Josephson array at offset charge 2/5 on the Kekulé honeycomb lattice: moment bootstrap

On the infinite Kekulé honeycomb lattice (disjoint hexagons, joined by link bonds), each site has a phase θ and an integer charge n = −i∂/∂θ. A site has 2 hexagon bonds and 1 link bond. With ν = n − 2/5 and θ_ij = θ_i − θ_j,
H = ½ Σ ν_i² − 0.1 Σ_hexagon cos θ_ij − 0.025 Σ_link cos θ_ij.
Bound the ground-state energy per site, e.

Bounds and proved ranges are rounded outwards (lower ends down, upper ends up). Gaps come from the rounded bounds.

A first lower bound is an uncertainty relation. Let C + iS = 0.1 Σ_hexagon exp i(θ − θ_j) + 0.025 exp i(θ − θ_link) around a site, so that C² + S² ≤ 0.050625. For A = ν − i(0.9)S, A†A ≥ 0 reads ν² ≥ 0.9C − 0.81S². A site's energy is at least ½ν² − ½C ≥ 0.405C² − 0.05C − 6561/320000, so e ≥ −0.023. Using instead ν² ≥ 0.16 and C ≤ 0.225 gives −0.0325.

Trial states give the upper bounds 0.07849 from a mean-field product with ⟨n⟩ = 0.10 and |⟨exp iθ⟩| = 0.35; 0.07580 from a product of clusters of 4 sites. A pair gas starts from n = 0 everywhere, with energy 0.08. Exciting a bond to the normalized first-order correction to its two sites costs Δ = 1, with matrix element τ = 0.05√2 and 0.01768 on hexagon and link bonds. Let ψ be the square root of a distribution that excites disjoint bonds with weight y² each, y = 0.07 and 0.017. As ψ ≥ 0 and no off-diagonal element of H is positive, other hops can be dropped, and a bond that is excited with probability w adds at most w(Δ − 2τ/y). The monomer–dimer recursion gives w ≥ 0.004826 and 0.0002833. With 1 and 1/2 bonds per site that adds at most −0.00507, so e ≤ 0.07493.

The bootstrap works with the moments of a large periodic lattice's ground state, which stays a ground state when averaged over the space group, complex conjugation and the global phase. Let 1 be a neighbour of site 0 across a hexagon bond and 2 be a neighbour across a link bond, with a prime for another such neighbour, and average over the choices. Products are Weyl-ordered. Then
e = ½⟨ν²⟩ − 0.1⟨cos(θ₀ − θ₁)⟩ − 0.0125⟨cos(θ₀ − θ₂)⟩.
Minimizing this under constraints that the ground state obeys gives a lower bound. For any operators O, the matrix ⟨O†O′⟩ is positive (positivity), and ⟨[H, O]⟩ = 0 (stationarity). As no O can lower the energy, the matrix G(O, O′) = ½⟨O†[H, O′] + O′†[H, O]⟩ is positive too (stability). For example,
⟨[H, ν₀ exp i(θ₀ − θ₁)]⟩ = −0.05 − 0.05⟨cos(θ₁ − θ₁′)⟩ − 0.0125⟨cos(θ₁ − θ₂)⟩ − ⟨ν₀ν₁ cos(θ₀ − θ₁)⟩ + ⟨ν₀² cos(θ₀ − θ₁)⟩ + 0.05⟨cos(2θ₀ − 2θ₁)⟩ + 0.05⟨cos(2θ₀ − θ₁ − θ₁′)⟩ + 0.0125⟨cos(2θ₀ − θ₁ − θ₂)⟩ = 0
⟨[H, ν₀ exp i(θ₀ − θ₂)]⟩ = −0.0125 − 0.1⟨cos(θ₁ − θ₂)⟩ − ⟨ν₀ν₂ cos(θ₀ − θ₂)⟩ + ⟨ν₀² cos(θ₀ − θ₂)⟩ + 0.0125⟨cos(2θ₀ − 2θ₂)⟩ + 0.1⟨cos(2θ₀ − θ₁ − θ₂)⟩ = 0
G(exp(iθ), exp(iθ)) = 1/2 + ⟨ν⟩
G(exp(−iθ), exp(−iθ)) = 1/2 − ⟨ν⟩
G(exp i(θ₀ − θ₁), exp i(θ₀ − θ₁)) = 1

The first rung is positivity for the operators 1, ν₀, and ν_j and exp ±iθ_0j for the 3 neighbours j of site 0. Later rungs add stationarity and stability, which grow with the moments in use, and these groups of operators (not counting any that the first rung has):
phases (19 operators): exp iθ within three steps
far (51 operators): ν and exp iθ_ij on bonds with an end within two steps
two-step (18 operators): exp iθ_ik for two-step paths ijk that contain site 0
doubles (24 operators): exp 2iθ_ij on bonds at site 0, and exp ±i(θ_ji + θ_jk) for paths ijk that contain site 0
kicks (40 operators): exp iθ_i times 1, ν_i, ν_j or exp iθ_ij, and adjoints, on the same bonds
currents (12 operators): ν_i exp ±iθ_ij there
integers: ⟨O†N(N − 1)O′⟩ is positive for phase factors O, as N = n₀ or n₀ + n_j is a whole number
Each dual certificate is checked in interval arithmetic. Its residual is controlled by a priori bounds from ⟨ν²⟩ ≤ 0.39, which holds because e is at most the energy of n = 0.

Each row keeps the earlier constraints. Where there was a choice, the first column shows the gap that each candidate would leave, and the best was taken. Gaps to 0.07493 are relative to the best trial state's gain over the state n = 0, which is 0.08 − 0.07493 = 0.00507.
gap if added | added | moments | largest matrix | e ≥ | gap | seconds (other candidates excluded)
– | first rung | 19 | 11 | −0.01590 | 1792% | 0.01
phases 1792%, far 1757%, two-step 1704%, doubles 1657%, kicks 1605%, currents 1607%, integers 525%, stationarity 1792%, stability 1792% | integers | 82 | 11 | 0.04833 | 525% | 0.01
phases 506%, far 479%, two-step 419%, doubles 449%, kicks 180%, currents 156%, stationarity 461%, stability 525% | currents | 89 | 23 | 0.06703 | 156% | 0.03
phases 146%, far 148%, two-step 134%, doubles 145%, kicks 145%, stationarity 119%, stability 156% | stationarity | 89 | 23 | 0.06892 | 119% | 0.02
phases 113%, far 108%, two-step 107%, doubles 108%, kicks 107%, stability 119% | two-step | 254 | 41 | 0.06949 | 107% | 0.06
phases 107%, far 99%, doubles 94%, kicks 101%, stability 107% | doubles | 416 | 65 | 0.07014 | 94% | 0.1
phases 94%, far 85%, kicks 94%, stability 94% | far | 880 | 116 | 0.07063 | 85% | 0.7
phases 85%, kicks 85%, stability 85% | phases | 891 | 116 | 0.07063 | 85% | 0.8
kicks 85%, stability 85% | kicks | 922 | 116 | 0.07063 | 85% | 0.9
– | stability | 1039 | 116 | 0.07063 | 85% | 1
The last rung has 86 stationarity equations. Its gap is 1583% without integers, 120% without stationarity, 112% without currents, 94% without far, 92% without doubles, 90% without two-step and still 85% without any one of phases, kicks or stability.

Some optimal moments of the first and last rungs follow. They are uncertified, and quantities at an optimum use their unrounded values. Extremizing a moment on the last rung, with the energy held below the best trial state's, proves a range for it. A dash marks a first-rung moment that isn't in e.
moment | first rung | last rung | proved range
⟨ν⟩ | – | −0.19 | −0.41 to −0.03
⟨ν²⟩ | 0.028 | 0.209 | 0.168 to 0.242
⟨cos(θ₀ − θ₁)⟩ | 0.27 | 0.30 | 0.09 to 0.42
⟨cos(θ₀ − θ₂)⟩ | 0.23 | 0.26 | −0.11 to 0.39
⟨ν₀ν₁⟩ | – | 0.01 | −0.11 to 0.16
⟨cos(2θ₀ − 2θ₁)⟩ | – | 0.002 | −0.040 to 0.058
The bounds leave open whether the mean charge ⟨n⟩ = ⟨ν⟩ + 2/5 is exactly 0. In all, 0.07063 ≤ e ≤ 0.07493.

With integers, currents, stationarity, two-step and doubles added, at other Josephson couplings:
factor | e ≥ | trial state's e | ⟨ν⟩
1/4 | 0.0796762 | 0.0796782 | −0.40001 to −0.39995
1/2 | 0.078681 | 0.078717 | −0.4001 to −0.3975
2 | 0.023 | 0.044 | −0.35 to 0.19
4 | −0.093 | −0.055 | −0.33 to 0.28